Bose–Bose mixture on the simple cubic lattice at filling 1/2 + 1/2

Each site of the infinite simple cubic lattice holds any number of bosons a and b, with n = n_a + n_b. A site has 6 neighbours.
H = −Σ_⟨ij⟩ K_ij + Σ u_i, with K_ij = a_i†a_j + ¼b_i†b_j + h.c. and u = 20n_a(n_a − 1) + 20n_b(n_b − 1) + 80n_a n_b.
Bound e, the lowest energy per site at mean density ⟨n_a⟩ = 1/2 and ⟨n_b⟩ = 1/2.

Bounds and percentage ranges are rounded outwards (lower ends down, upper ends up). Gaps and other percentages come from the printed numbers.

Anderson's bound writes H as a sum of overlapping cluster Hamiltonians h, each at least its lowest level. A chemical potential handles the density: replacing u by v = u − 2.68n_a − 4.23n_b shifts e by −3.455. Each h conserves N = Σ n, so small N can be diagonalized (levels at or near the minimum are rounded down, to certified floors). For the tail of large N, h is bounded by a sum of one-site floors, since K_ij ≤ κ_i + κ_j with κ = n_a + ¼n_b, and minimizing over the composition gives u ≥ 20n² − 20n. Of the coefficients of n_a and n_b, the lower is used for n.
A bond has h = −K₁₂ + (1/6)(v₁ + v₂). On |a, b⟩, |ab, 0⟩ (symmetrized) it is [−691/600, −5/4; −5/4, 7309/600]. For N = 0…2 the lowest levels, with their (N_a, N_b), are 0, −1.4467 (1, 0), −1.4474 (2, 0). For whole n the floor is (10/3)n² − 4.78n ≥ 5n − 967/150 on each end, so h ≥ 5N − 967/75, which is at least 2.1066 from N = 3 on. So e ≥ 3.455 + 3 × (−1.4474) ≥ −0.888.

Trial states bound e from above. The best Gutzwiller product of one-site states that was found without phase separation has n = 1. On-site energy 0 and hopping 0 give e ≤ 0.000. Products of clusters of 2 sites, holding 1/6 of the bonds, give −0.026. Those of 3 sites, holding 2/9 of the bonds, give −0.035. Separating the species, each at density 1, in a Mott state dressed with particle–hole pairs, gives 1/2 × (−0.292) + 1/2 × (−0.018), or e ≤ −0.155.

In the table, a cluster's bonds first have equal weights within a class, each with its share of its ends. Then each u, n_a, n_b and bond gets its own weight. The chemical potential is optimized for every entry. Sectors up to the listed N are certified one by one, on symmetric states, which hold the lowest level by Perron–Frobenius. A star is all the bonds at one site. Gaps from the reweighted bounds to −0.155 are relative to T = 0.304, the size of the retained hopping energy in the phase-separated state.
clusters | sites | N ≤ | states in the largest sector | e ≥ (equal) | e ≥ (reweighted) | gap | seconds
bonds | 2 | 18 | 50 | −0.887 | −0.887 | 241% | 0.7
pairs of adjacent bonds | 3 | 6 | 52 | −0.633 | −0.565 | 135% | 0.3
4-rings | 4 | 8 | 177 | −0.499 | −0.499 | 113% | 0.3
stars | 7 | 13 | 7138 | −0.304 | −0.249 | 31% | 11

Once averaged over the lattice's symmetries, a state has the same ⟨n⟩, ⟨u⟩ and ⟨K⟩ throughout each class, and reweighting exploits that. The optimum of the equally weighted stars has these uncertified averages:
part | averages | its best share of the class's u or K
α: 1 site of degree 6 | ⟨n⟩ = 1.00, ⟨u⟩ = 0.55 | 0.77
β: 6 sites of degree 1 | ⟨n⟩ = 1.00, ⟨u⟩ = 0.19 | 0.23
6 bonds α–β | ⟨K⟩ = 0.22 | 1.00
After reweighting, ⟨u⟩ = 0.38 on sites and ⟨K⟩ = 0.21 on bonds. Leaving the weights of n or of u unoptimized gives −0.275 or −0.304. With all weights free, also making equivalent sites agree on every P(n) up to n = 4 adds nothing visible. At the reweighted optimum (−0.249) the 7-site cluster has N = 7 (other N have weight under 0.01). Thus −0.249 ≤ e ≤ −0.155, and the Gutzwiller bound is too high by 50% to 82% of T.

With the hopping scaled by s, using reweighted 4-rings:
s | e ≥ | Gutzwiller e ≤
1/4 | −0.030 | 0.000
1/2 | −0.122 | 0.000
3/4 | −0.277 | 0.000
5/4 | −0.792 | 0.000
3/2 | −1.153 | 0.000
2 | −2.062 | −0.003
As e is concave in s, the true hopping energy at s = 1 is at least (−2.062 + 0.155)/1 = −1.907 and at most (−0.155 + 0.03)/0.75 < −0.166.